Density-matrix bounds for PF₂⁺ as the orbital space grows

The model geometry is C2v, with these bond lengths in Å: each P–F 1.53. Angle: F1–P–F2 102°. H(M) is the Coulomb Hamiltonian of 6 electrons in the 3 highest filled orbitals of restricted Hartree–Fock/cc-pVDZ and the first M − 3 of their MP2 natural virtual orbitals, with 13 inner orbitals (7 a₁, 2 b₁, 4 b₂) kept full. This finite model is defined by its integrals in double precision, and its lower bounds say nothing about the continuum.

Orbitals (C2v labels; main atomic weights; outer means beyond the valence shells):
1 (a₂): nonbonding π; F 2p 99%
2 (b₂): nonbonding; F 2p 99%
3 (a₁): σ*(P–F); P 3s 42%, F 2p 28%
4 (b₁): π*(P–F); P 3p 82%, F 2p 11%
5 (b₂): on P; P 3p 70%, F 2p 12%, non-valence 12%
6 (a₁): σ*(P–F); P 3p 39%, F 2p 13%, non-valence 34%
7 (b₁): outer P d
8 (a₁): outer
9 (a₂), 10 (b₂): outer F p
11 (b₂): outer P d
12 (a₁), 13 (a₁): outer

E(M) is its lowest singlet eigenvalue, in millihartree (mEh) from the Hartree–Fock determinant Φ, at −539.3073 hartree. How tight are the lower bounds at M = 4, 5, 6, 8, 9, 11 and 13, and does a bound for one space hold in the next?

Energy bounds are rounded outwards (lower ones down, upper ones up), and the tabulated MP2, CCSD and CCSD(T) energies towards E. The gaps and percentages that follow come from the printed numbers, and are rounded up where marked ≤.

⟨H⟩ is linear in the one- and two-electron density matrices (the moments), so its minimum under conditions that every state obeys is a lower bound, here certified in interval arithmetic. The minimizing moments are called the optimum. With annihilators a, occupations n = a†a and their total N, ⟨B†B⟩ ≥ 0 for any linear combination B of monomials aa (D), a†a† (Q) or a†a (G). For aaa (T1) or a†aa (T2), the three-electron terms cancel in ⟨B†B + BB†⟩ ≥ 0. The moments are spin-invariant, and obey the sum rules ⟨X(N − 6)⟩ = ⟨XS_z⟩ = 0 for X = 1 or a†a.

The MP2 occupations of orbitals 4 to 13 are 0.016, 0.010, 0.0096, 0.0046, 0.0044, 0.0028, 0.0022, 0.0013, 0.0011, 0.00075. Full CI gives the trial states Ψ, which are numerically exact.
M | determinants | totally symmetric singlet functions | distinct moments | E ≤
4 | C(4,3)² = 16 | 4 | 32 | −8.3065
5 | C(5,3)² = 100 | 17 | 64 | −18.1350
6 | C(6,3)² = 400 | 52 | 117 | −34.4014
8 | C(8,3)² = 3,136 | 318 | 319 | −53.3670
9 | C(9,3)² = 7,056 | 660 | 486 | −57.5582
11 | C(11,3)² = 27,225 | 2,335 | 1,033 | −67.69
13 | C(13,3)² = 81,796 | 6,638 | 1,982 | −71.12

Lower bounds, each with its gap over the correlation energy −E(M) and its seconds (– was not run):
M | DQ | DQG | DQG+T1 | DQG+T1+T2
4 | −8.3066 (≤ 0.0013%, 0.01) | −8.3066 (≤ 0.0013%, 0.03) | −8.3066 (≤ 0.0013%, 0.03) | −8.3066 (≤ 0.0013%, 0.06)
5 | −43.1 (138%, 0.03) | −18.3332 (1.1%, 0.05) | −18.1888 (0.30%, 0.06) | −18.1352 (≤ 0.0012%, 0.2)
6 | −160.2 (366%, 0.03) | −35.928 (4.4%, 0.06) | −34.743 (0.99%, 0.1) | −34.4388 (0.11%, 0.3)
8 | −220.0 (312%, 0.1) | −54.960 (3.0%, 0.2) | −54.301 (1.8%, 0.4) | −53.4334 (0.12%, 2.0)
9 | −243.8 (324%, 0.1) | −60.44 (5.0%, 0.2) | −59.533 (3.4%, 0.6) | −57.6368 (0.14%, 4.7)
11 | −279 (312%, 0.6) | −70.42 (4.0%, 1.0) | −69.96 (3.4%, 2.5) | –
13 | −291 (309%, 3.2) | −73.67 (3.6%, 4.9) | −73.34 (3.1%, 14) | –
At M = 4 there are only two holes, for which Q is exact.

At M = 5 (moments are uncertified), the DQG optimum violates T1, for example on orbitals 1 [nonbonding π], 3 [σ*(P–F)], 4 [π*(P–F)] and 5 [on P]. Take B₁ = a₃↑a₁↓a₁↑, B₂ = a₄↓a₄↑a₃↑ and B₃ = a₅↓a₅↑a₃↑ (braces are anticommutators).
rounded mean of | Ψ | DQG
{B₁†, B₁} = n₁↑n₁↓n₃↑ + (1−n₁↑)(1−n₁↓)(1−n₃↑) = 1 − n₁↑ − n₁↓ − n₃↑ + n₁↑n₁↓ + n₁↑n₃↑ + n₁↓n₃↑ | 0.98366 | 0.98374
{B₂†, B₂} = n₃↑n₄↑n₄↓ + (1−n₃↑)(1−n₄↑)(1−n₄↓) | 0.00723 | 0.00739
{B₃†, B₃} = n₃↑n₅↑n₅↓ + (1−n₃↑)(1−n₅↑)(1−n₅↓) | 0.00607 | 0.00579
{B₁†, B₂} = [n₃↑ + (1−n₃↑)]a†₁↑a†₁↓a₄↓a₄↑ = a†₁↑a†₁↓a₄↓a₄↑ | −0.04734 | −0.04958
{B₁†, B₃} = [n₃↑ + (1−n₃↑)]a†₁↑a†₁↓a₅↓a₅↑ = a†₁↑a†₁↓a₅↓a₅↑ | −0.00438 | −0.00145
{B₂†, B₃} = [n₃↑ + (1−n₃↑)]a†₄↑a†₄↓a₅↓a₅↑ = a†₄↑a†₄↓a₅↓a₅↑ | 0.00567 | 0.00567
For B = B₁ + 16B₂ − 15B₃, the last column gives ⟨B†B + BB†⟩ = 0.98374 + 256×0.00739 + 225×0.00579 − 32×0.04958 + 30×0.00145 − 480×0.00567 = −0.08633, against 0.09521 in Ψ. Alone, this 3×3 block gives E ≥ −18.3076, closing 13% of the gap.

At M = 5, the DQG optimum violates T2, for example on orbitals 1 [nonbonding π], 3 [σ*(P–F)], 4 [π*(P–F)] and 5 [on P]. Take B₁ = a†₅↓a₄↓a₃↑ and B₂ = a†₃↓a₃↑a₁↓.
rounded mean of | Ψ | DQG
{B₁†, B₁} = n₃↑n₄↓(1−n₅↓) + (1−n₃↑)(1−n₄↓)n₅↓ = n₅↓ + n₃↑n₄↓ − n₃↑n₅↓ − n₄↓n₅↓ | 0.00724 | 0.00736
{B₂†, B₂} = n₁↓n₃↑(1−n₃↓) + (1−n₁↓)(1−n₃↑)n₃↓ | 0.00144 | 0.00103
{B₁†, B₂} = −[n₃↑ + (1−n₃↑)]a†₃↓a†₄↓a₅↓a₁↓ = −a†₃↓a†₄↓a₅↓a₁↓ | 0.00315 | 0.00301
In the last column the cross term's size exceeds the Cauchy–Schwarz limit √(0.00736×0.00103) = 0.00275. For B = B₁ − 2B₂, ⟨B†B + BB†⟩ = 0.00736 + 4×0.00103 − 4×0.00301 = −0.00056, against 0.00040 in Ψ. Alone, this 2×2 block gives E ≥ −18.3179, closing 7.7% of the gap.

At M = 6, the DQG optimum violates T1, for example on orbitals 3 [σ*(P–F)], 4 [π*(P–F)] and 5 [on P]. For B = a₅↑a₄↓a₃↑, {B†, B} = n₃↑n₄↓n₅↑ + (1−n₃↑)(1−n₄↓)(1−n₅↑) = 1 − n₃↑ − n₄↓ − n₅↑ + n₃↑n₄↓ + n₃↑n₅↑ + n₄↓n₅↑ has the mean 0.0001 in Ψ, but −0.0011 in that optimum. Alone, this inequality gives E ≥ −35.517, closing 27% of the gap.

At M = 6, the DQG optimum violates T2, for example on orbitals 2 [nonbonding], 3 [σ*(P–F)], 5 [on P] and 6 [σ*(P–F)]. Take B₁ = a†₃↓a₃↑a₂↓ and B₂ = a†₆↑a₅↑a₃↑.
rounded mean of | Ψ | DQG
{B₁†, B₁} = n₂↓n₃↑(1−n₃↓) + (1−n₂↓)(1−n₃↑)n₃↓ = n₃↓ + n₂↓n₃↑ − n₂↓n₃↓ − n₃↑n₃↓ | 0.0021 | 0.0003
{B₂†, B₂} = n₃↑n₅↑(1−n₆↑) + (1−n₃↑)(1−n₅↑)n₆↑ | 0.0002 | −0.0003
{B₁†, B₂} = −[n₃↑ + (1−n₃↑)]a†₂↓a†₆↑a₅↑a₃↓ = −a†₂↓a†₆↑a₅↑a₃↓ | 0.0003 | 0.0013
The last column's −0.0003 for B₂ is already impossible, and the cross term makes it worse. For B = B₁ − B₂, ⟨B†B + BB†⟩ = 0.0003 − 0.0003 − 2×0.0013 = −0.0026, against 0.0017 in Ψ. Alone, this 2×2 block gives E ≥ −35.787, closing 9.2% of the gap.

The best bounds enclose the fall in E at each step. The last two columns name the first trial state that lies below the smaller space's lower bound.
step | at least | at most | undercuts DQG | undercuts DQ
4 → 5 | −8.3066 − (−18.1350) = 9.8284 | −8.3065 − (−18.1352) = 9.8287 | M = 5 | M = 5
5 → 6 | −18.1352 − (−34.4014) = 16.2662 | −18.1350 − (−34.4388) = 16.3038 | M = 6 | M = 8
6 → 8 | −34.4388 − (−53.3670) = 18.9282 | −34.4014 − (−53.4334) = 19.032 | M = 8 | none here
8 → 9 | −53.4334 − (−57.5582) = 4.1248 | −53.3670 − (−57.6368) = 4.2698 | M = 9 | none here
9 → 11 | −57.6368 − (−67.69) = 10.0532 | −57.5582 − (−69.96) = 12.4018 | M = 11 | none here
11 → 13 | −69.96 − (−71.12) = 1.16 | −67.69 − (−73.34) = 5.65 | M = 13 | none here
So a bound does not carry over: the best one for M = 4, 5, 6, 8, 9 or 11 is provably false in the next space.

Floating-point approximations, and the side of E(M) on which the bounds put them:
M | MP2 | CCSD | CCSD(T)
4 | −5.4 above | −8.3065 undecided | −8.3065 undecided
5 | −12.9 above | −18.111 above | −18.1248 above
6 | −28.7 above | −34.333 above | −34.361 above
8 | −43.3 above | −53.16 above | −53.302 above
9 | −47.2 above | −57.07 above | −57.494 above
11 | −57.1 above | −66.77 above | −67.67 above
13 | −60.5 above | −70.09 above | −71.12 undecided
With all 30 virtual orbitals, MP2 gives −83.1.